A quantum dot of 24 unit cubes in three layers

Layer 1:
· · · ·
A B C D
E F G ·

Layer 2:
H I J ·
K L M N
O P Q ·

Layer 3:
· R S ·
T U V ·
· W X ·

Layers are stacked along z, with x to the right and y up the page. Bound the lowest eigenvalue λ of the continuum −∇² in the union of A to X, with ψ = 0 on its surface. Then bound the probabilities of some well-occupied cubes.

Bounds, including those on probabilities, are rounded outwards (lower ones down, upper ones up). Gaps and the probabilities' ranges come from the printed bounds.

Enlarging the dot lowers λ, so the enclosing 4×3×3 box gives λ ≥ π²(1/16 + 1/9 + 1/9) ≥ 2.810. The ball of the same volume 24, with a radius just under 1.7895, lies lower too (Faber–Krahn), so λ ≥ π²/1.7895² ≥ 3.082. Along a wall-to-wall chord of length ℓ, the kinetic energy is at least π²/ℓ² per unit probability. Summed over the axis-parallel chords through a point, 1/ℓ² is 1/16 + 1/9 + 1/9 = 41/144 in K, L and M; 1/9 + 1/9 + 1/9 = 1/3 in P, Q, U and V; 1/16 + 1/9 + 1/4 = 61/144 in A, B and C; 1/9 + 1/9 + 1/4 = 17/36 in F, G, I, J, O, W and X; 1/9 + 1/4 + 1/4 = 11/18 in E, R and S; 1/9 + 1/9 + 1 = 11/9 in H and T; and no less in D and N. So λ ≥ 41π²/144 ≥ 2.810.

A plane section, which costs at least its own lowest level (certified separately), can replace two of the chords. Each cube then pays for its section and for the chord normal to it.

normal | sections and their lower bounds | a cheapest cube | λ ≥
x | BFILPRUW, CGJMQSVX 2.72; AEHKOT 4.31; DN 12.33 | B: 2.72 + π²/16 | 3.33
y | ABCDKLMNTUV 1.94; EFGOPQWX 2.72; HIJRS 4.69 | K: 1.94 + π²/9 | 3.03
z | HIJKLMNOPQ 2.10; RSTUVWX 3.26; ABCDEFG 3.49 | K: 2.10 + π²/9 | 3.19

The inscribed 3×2×2 box ABCEFGKLMOPQ gives λ ≤ 11π²/18 ≤ 6.032. A better trial state mixes the normalized ground states of four boxes, each extended by zero: u₁ on ABCEFGKLMOPQ (3×2×2, level 6.032), u₂ on BCFGLMPQUVWX (2×2×3, level 6.032), u₃ on IJLMPQRSUVWX (2×3×2, level 6.032) and u₄ on ABCKLMTUV (3×1×3, level 12.07). Where they overlap, (∫uᵢuⱼ, ∫∇uᵢ·∇uⱼ) is (0.656, 3.06) for u₁u₂ and u₂u₃; (0.208, −0.0572) for u₁u₃; (0.486, 2.27) for u₁u₄ and u₂u₄; (0.470, 1.55) for u₃u₄. These are rounded to the safe side, and ψ = 10u₁ + 2u₂ + 10u₃ + u₄ has ∫ψ² ≥ 320.144 and ∫|∇ψ|² ≤ 1561.438, so λ ≤ 4.878.

Hersch's method gives each shared face its own number p, and adds p∫ψ² over that face to the energy on one side and −p∫ψ² on the other, which changes nothing in total. Each cube then separates into intervals with these Robin coefficients at their ends (∞ at walls), and λ is at least the lowest cube's level. The table gives each interval's two coefficients and its ground state, with rounded constants and coordinates measured within the cube, and adds up the exact levels, each rounded down.

cube | x ends: ground state | y | z | level ≥
A | (∞, −0.7): sin(0.921x) | (0.3, ∞): sin(1.74(1−y)) | (∞, −0.9): sin(0.542z) | 0.84 + 3.03 + 0.29 = 4.16
B | (0.7, 0.4): cos(0.995x − 0.61) | (0.3, ∞): sin(1.74(1−y)) | (∞, −1): z | 0.99 + 3.03 = 4.02
C | (−0.4, 2.3): sin(0.768(1−x) + 0.32) | (0.6, ∞): sin(1.88(1−y)) | (∞, −1): z | 0.59 + 3.53 = 4.12
D | (−2.3, ∞): sinh(2.25(1−x)) | (∞, ∞): sin(πy) | (∞, −1.2): sinh(0.790z) | −5.06 + 9.86 − 0.63 = 4.17
E | (∞, −0.6): sin(1.05x) | (∞, −0.3): sin(1.35y) | (∞, −0.6): sin(1.05z) | 1.10 + 1.82 + 1.10 = 4.02
F | (0.6, 0.3): cos(0.905x − 0.59) | (∞, −0.3): sin(1.35y) | (∞, −0.5): sin(1.17z) | 0.81 + 1.82 + 1.35 = 3.98
G | (−0.3, ∞): sin(1.35(1−x)) | (∞, −0.6): sin(1.05y) | (∞, −0.6): sin(1.05z) | 1.82 + 1.10 + 1.10 = 4.02
H | (∞, −1.5): sinh(1.29x) | (−2.1, ∞): sinh(2.03(1−y)) | (∞, ∞): sin(πz) | −1.66 − 4.12 + 9.86 = 4.08
I | (1.5, 0.2): cos(1.11x − 0.93) | (−1.3, ∞): sinh(0.978(1−y)) | (∞, 0.8): sin(1.96z) | 1.23 − 0.96 + 3.83 = 4.10
J | (−0.2, ∞): sin(1.43(1−x)) | (−1.4, ∞): sinh(1.14(1−y)) | (∞, 0.4): sin(1.79z) | 2.05 − 1.31 + 3.20 = 3.94
K | (∞, −1): x | (0.6, 2.1): sin(1.39(1−y) + 0.59) | (0.9, 1.6): cos(1.41z − 0.57) | 1.93 + 1.99 = 3.92
L | (1, 0.3): cos(1.04x − 0.76) | (0.5, 1.3): cos(1.21y − 0.39) | (1, 0.6): cos(1.18z − 0.70) | 1.08 + 1.46 + 1.38 = 3.92
M | (−0.3, 3.2): sin(0.977(1−x) + 0.30) | (0.5, 1.4): cos(1.23y − 0.39) | (1, 0.7): cos(1.21z − 0.69) | 0.95 + 1.52 + 1.47 = 3.94
N | (−3.2, ∞): sinh(3.19(1−x)) | (∞, ∞): sin(πy) | (1.2, ∞): sin(2.09(1−z)) | −10.18 + 9.86 + 4.37 = 4.05
O | (∞, −1.2): sinh(0.790x) | (∞, −0.6): sin(1.05y) | (0.6, ∞): sin(1.88(1−z)) | −0.63 + 1.10 + 3.53 = 4.00
P | (1.2, 0.4): cos(1.14x − 0.81) | (∞, −0.5): sin(1.17y) | (0.5, 1): cos(1.14z − 0.41) | 1.31 + 1.35 + 1.29 = 3.95
Q | (−0.4, ∞): sin(1.26(1−x)) | (∞, −0.5): sin(1.17y) | (0.6, 0.6): cos(1.04z − 0.52) | 1.59 + 1.35 + 1.08 = 4.02
R | (∞, 0.4): sin(1.79x) | (−0.9, ∞): sin(0.542(1−y)) | (−0.8, ∞): sin(0.759(1−z)) | 3.20 + 0.29 + 0.57 = 4.06
S | (−0.4, ∞): sin(1.26(1−x)) | (−0.7, ∞): sin(0.921(1−y)) | (−0.4, ∞): sin(1.26(1−z)) | 1.59 + 0.84 + 1.59 = 4.02
T | (∞, −2): sinh(1.92x) | (∞, ∞): sin(πy) | (−1.6, ∞): sinh(1.43(1−z)) | −3.67 + 9.86 − 2.04 = 4.15
U | (2, 0.2): sin(1.20x + 0.54) | (0.7, 0.9): cos(1.18y − 0.53) | (−0.6, ∞): sin(1.05(1−z)) | 1.43 + 1.40 + 1.10 = 3.93
V | (−0.2, ∞): sin(1.43(1−x)) | (0.5, 0.7): cos(1.04y − 0.45) | (−0.7, ∞): sin(0.921(1−z)) | 2.05 + 1.08 + 0.84 = 3.97
W | (∞, 0.4): sin(1.79x) | (∞, −0.7): sin(0.921y) | (−1, ∞): (1−z) | 3.20 + 0.84 = 4.04
X | (−0.4, ∞): sin(1.26(1−x)) | (∞, −0.5): sin(1.17y) | (−0.6, ∞): sin(1.05(1−z)) | 1.59 + 1.35 + 1.10 = 4.04

Hence λ ≥ 3.92, set by K and L, which beats the planes' 3.33. Subdividing tightens this. Each row below uses the optimal p on its grid for the lower bound, and Rayleigh–Ritz with piecewise triquadratic functions for the upper one. Graded parts grow as 1:3:5 from both ends.

parts per side | numbers p | functions | lower | upper | gap/upper | time
1 | 43 | 95 | 3.99 | 4.37 | 8.7% | 20 ms
2 equal | 460 | 1111 | 4.09 | 4.32 | 5.3% | 0.1 s
4 equal | 4144 | 10511 | 4.18 | 4.30 | 2.8% | 1.8 s
4 graded | 4144 | 10511 | 4.211 | 4.286 | 1.7% | 1.8 s
6 graded | 14508 | 37415 | 4.243 | 4.282 | 0.91% | 22 s

Add a potential ±v where the ground state has probability P. As a trial state it gives λ(±v) ≤ λ ± vP, so with λ ≤ 4.282, Hersch's lower bounds on λ(+v) and λ(−v) confine P.

place | v | λ(+v) ≥ | λ(−v) ≥ | proved range of P | best trial state
L | 2 | 4.631 | 3.687 | 17.4% to 29.8% | 23.4%
M | 2 | 4.433 | 3.900 | 7.5% to 19.1% | 13.0%
P | 2 | 4.401 | 3.955 | 5.9% to 16.4% | 11.2%